Ground-state phase diagram of the Ising model on the strained honeycomb lattice

The infinite strained honeycomb lattice has sites (0,0), (0,2), repeated with periods (1,3) and (−1,3), with metric R² = 4x² + y². Each site has a spin σ = ±1, and H = Σ J σᵢσⱼ + Σ Y σᵢσⱼσₖσₗ, counting each pair once, with couplings labelled by symmetry class. Y acts on every image of the 4-site cluster (−1,−1), (1,−1), (0,0), (0,2) (1 per site).

class | R² | example | pairs per site
1 | 4 | (0,0) to (0,2) | 1/2
2 | 5 | (1,−1) to (0,0) | 1
3 | 13 | (0,0) to (1,3) | 2

Bound the ground-state energy per site, E₀, for all real J₁, J₂, J₃ and Y.

With spatial averages C = ⟨σᵢσⱼ⟩ and U = ⟨σᵢσⱼσₖσₗ⟩, the energy per site is E = (1/2)J₁C₁ + J₂C₂ + 2J₃C₃ + YU. An inequality that holds in every state of a small cluster can be averaged over all the cluster's symmetry images. That makes it a linear constraint on these moments in any configuration, periodic or not. Below, a, b, c, … are the values on a cluster's sites, in order, and brackets give the classes of their pairs.

On the triangle a (1,−1), b (0,0), c (0,2) [bc in class 1; ab in 2; ac in 3], ⟨(a−b+c)²⟩ = 3 − 2C₁ − 2C₂ + 2C₃ ≥ 1, as the sum is odd, so L₁ = 1 − C₁ − C₂ + C₃ ≥ 0.
On the sites of L₁, (a+b−c)² ≥ 1 gives L₂ = 1 − C₁ + C₂ − C₃ ≥ 0.
On the sites of L₁, (b+c−a)² ≥ 1 gives L₃ = 1 + C₁ − C₂ − C₃ ≥ 0.
On the sites of L₁, (a+b+c)² ≥ 1 gives L₄ = 1 + C₁ + C₂ + C₃ ≥ 0.
On the 4-site cluster a (−1,−1), b (1,−1), c (0,0), d (0,2), add these lines, whose means follow the arrows:
  −(ac + bc) → −2C₂
  −(ad + bd) → −2C₃
  2abcd → 2U
Over 2⁴ states the least sum is −2, so L₅ = 1 − C₂ − C₃ + U ≥ 0.
On the sites of L₅, add:
  −(ac + bc) → −2C₂
  ad + bd → 2C₃
  −2abcd → −2U
Over 2⁴ states the least sum is −2, so L₆ = 1 − C₂ + C₃ − U ≥ 0.
On the sites of L₅, add:
  ac + bc → 2C₂
  −(ad + bd) → −2C₃
  −2abcd → −2U
Over 2⁴ states the least sum is −2, so L₇ = 1 + C₂ − C₃ − U ≥ 0.
On the sites of L₅, add:
  ac + bc → 2C₂
  ad + bd → 2C₃
  2abcd → 2U
Over 2⁴ states the least sum is −2, so L₈ = 1 + C₂ + C₃ + U ≥ 0.

These enclose a polytope with 6 vertices. As E is linear, its least value at a vertex bounds E₀ from below.

vertex | k with Lₖ = 0 | C₁ | C₂ | C₃ | U | E
I | 1, 2, 3, 5, 6, 7 | 1 | 1 | 1 | 1 | (J₁ + 2J₂ + 4J₃ + 2Y)/2
II | 2, 3, 4, 5, 7, 8 | −1 | −1 | 1 | −1 | (4J₃ − J₁ − 2J₂ − 2Y)/2
III | 1, 2, 5, 8 | 1 | 0 | 0 | −1 | (J₁ − 2Y)/2
IV | 1, 2, 4, 6, 7, 8 | 1 | −1 | −1 | 1 | (J₁ − 2J₂ − 4J₃ + 2Y)/2
V | 1, 3, 4, 5, 6, 8 | −1 | 1 | −1 | −1 | (2J₂ − J₁ − 4J₃ − 2Y)/2
VI | 3, 4, 6, 7 | −1 | 0 | 0 | 1 | (2Y − J₁)/2

Periodic structures realize these:
I: σ = +1 everywhere.
II: σ = −1 only where y ≡ 0 mod 3 (2-site cell).
III: σ = −1 only where 3x − y ≡ 0, 10 mod 12 (4-site cell).
IV: σ = −1 only where x ≡ 0 mod 2 (4-site cell).
V: σ = −1 only where y ≡ 0, 5 mod 6 (4-site cell).
VI: σ = −1 only where 6x + y ≡ 0, 3, 8, 9, 14, 17, 18, 23 mod 24 (16-site cell).

As all 6 are realized, the bound is always exact. A realized vertex is a ground state wherever no adjacent vertex (in brackets) is lower, for example:
IV: J₂ + 2J₃ ≥ 0 (I), 4J₃ ≥ J₁ + 2Y (II), J₂ + 2J₃ ≥ 2Y (III), 2J₂ ≥ J₁ + 2Y (V), J₂ + 2J₃ ≥ J₁ (VI).
V: J₁ + 4J₃ + 2Y ≥ 0 (I), 2J₃ ≥ J₂ (II), J₁ + 2J₃ ≥ J₂ (III), J₁ + 2Y ≥ 2J₂ (IV), 2J₃ + 2Y ≥ J₂ (VI).
VI: J₁ + J₂ + 2J₃ ≥ 0 (I), 2J₃ ≥ J₂ + 2Y (II), J₁ ≥ J₂ + 2J₃ (IV), J₂ ≥ 2J₃ + 2Y (V).

The last table starts from the box in which each moment has its own range, and admits the Lₖ by cluster size. It counts the region's vertices and those that a structure realizes. The searches whose results were kept took 0.4 s.

inequalities | vertices | realized | relative volume
none | 16 | 4 | 6.00
up to 3 sites | 8 | 4 | 2.00
up to 4 sites | 6 | 6 | 1.00